Ring puckering of maleic anhydride

Let x measure the puckering of the five-membered ring in maleic anhydride (SMILES O=C1C=CC(=O)O1), as mass-weighted distance from planarity along a relaxed path, in units of 1.2 √u Å. In cm⁻¹, on the whole line,

H = −11.7 d²/dx² + V, V = 831x² − 30x⁴ + 8x⁶.

V was fitted to MP2/def2-TZVP energies for |x| ≤ 1.3 (rms error 1 cm⁻¹); the rounded numbers define H. Bound the lowest even and odd levels, E₀ and E₁, and their difference δ. All claims are about this model, not about experiment.

Bounds, including derived ones and any figure marked "at most", are rounded outwards (lower ones down, upper ones up). Widths, ratios and the percentage come from the printed numbers.

V has a single minimum, at x = 0, with harmonic quantum 197.2. A tangent to V as a function of x² is an oscillator that lies under it:

V ≈ −0.056 + 802.905x² + (0.016 + 8x²)(x² − 1.876)².

Dropping the last term gives E₀ ≥ 96.86, from −0.056 + √(11.7·802.905). That falls short of the best upper bound below by 1.5% of the zero-point energy, 98.31. The tangent at x² = 1.88 gives E₁ ≥ 290.50, from −0.283 + 3√(11.7·803.026).

Bazley and Fox keep part of what was dropped: R² ≥ RPR for any projector P. For that take

V = −35.972 + 819.96x² + (6.8 + 8x²)(x² − 2.3)².

Its oscillator has states |n⟩ at −35.972 + 97.9466(2n + 1), and R = x² − 2.3 has ⟨n|R|n⟩ = 0.05973(2n + 1) − 2.3 and ⟨n + 2|R|n⟩ = 0.05973√((n + 1)(n + 2)). The rest of V is 6.8R² + 8(xR)². With P on the first N states of a given parity (in the last square, on x times those), only finitely many levels move. For N = 1, R|0⟩ = −2.24|0⟩ + 0.08447|2⟩ and xR|1⟩ = −0.5183|0⟩ − 0.6711|2⟩ + 0.07151|4⟩, so the even block is

[98.25, 1.50, −0.30; 1.50, 457.41, −0.38; −0.30, −0.38, 845.59],

with lowest eigenvalue at least 98.24; the first unmoved even level is 1237. The smaller of the two bounds E₀, and is already above the tangent bound. Upper ends in the table are Ritz values in the same N + 2 states.

N | E₀ | E₁ | δ | width/final δ | time
1 | [98.245, 98.311] | [294.18, 294.39] | [195.86, 196.15] | 0.0015 | 8 ms
2 | [98.3102128, 98.3102215] | [294.389930, 294.389948] | [196.07970, 196.07974] | 2.0×10⁻⁷ | 8 ms
3 | [98.31022097, 98.31022147] | [294.3899444, 294.3899474] | [196.07972, 196.07973] | 5.1×10⁻⁸ | 9 ms
4 | [98.3102214641, 98.3102214675] | [294.389947367, 294.389947398] | [196.07972, 196.07973] | 5.1×10⁻⁸ | 10 ms

The two brackets separate at N = 1. At N = 2 the lower bound on E₀ is off by at most 8.7×10⁻⁶ and the upper one by at most 3.6×10⁻⁸. The last row also gives E₂ in [489.48554, 489.48556] and E₃ in [683.79627, 683.79630]. So the fundamental of maleic anhydride is 0.9943 times the harmonic one, and the next spacing, in [195.095592, 195.095613], is provably smaller than δ.

With the same V and other masses, and R chosen afresh for each:

change | kinetic coefficient | N | E₀ | δ | lower end/196.07972
D for H throughout | 11.7 | 4 | [98.3102, 98.3103] | [196.07, 196.08] | 1.00
T for H throughout | 11.7 | 4 | [98.3102, 98.3103] | [196.07, 196.08] | 1.00

Gaps and ratios use the printed bounds unless stated. Intermediate decimals and uncertified values are each rounded from full precision. The final bounds are the row N = 4, and the worked block is the row N = 1.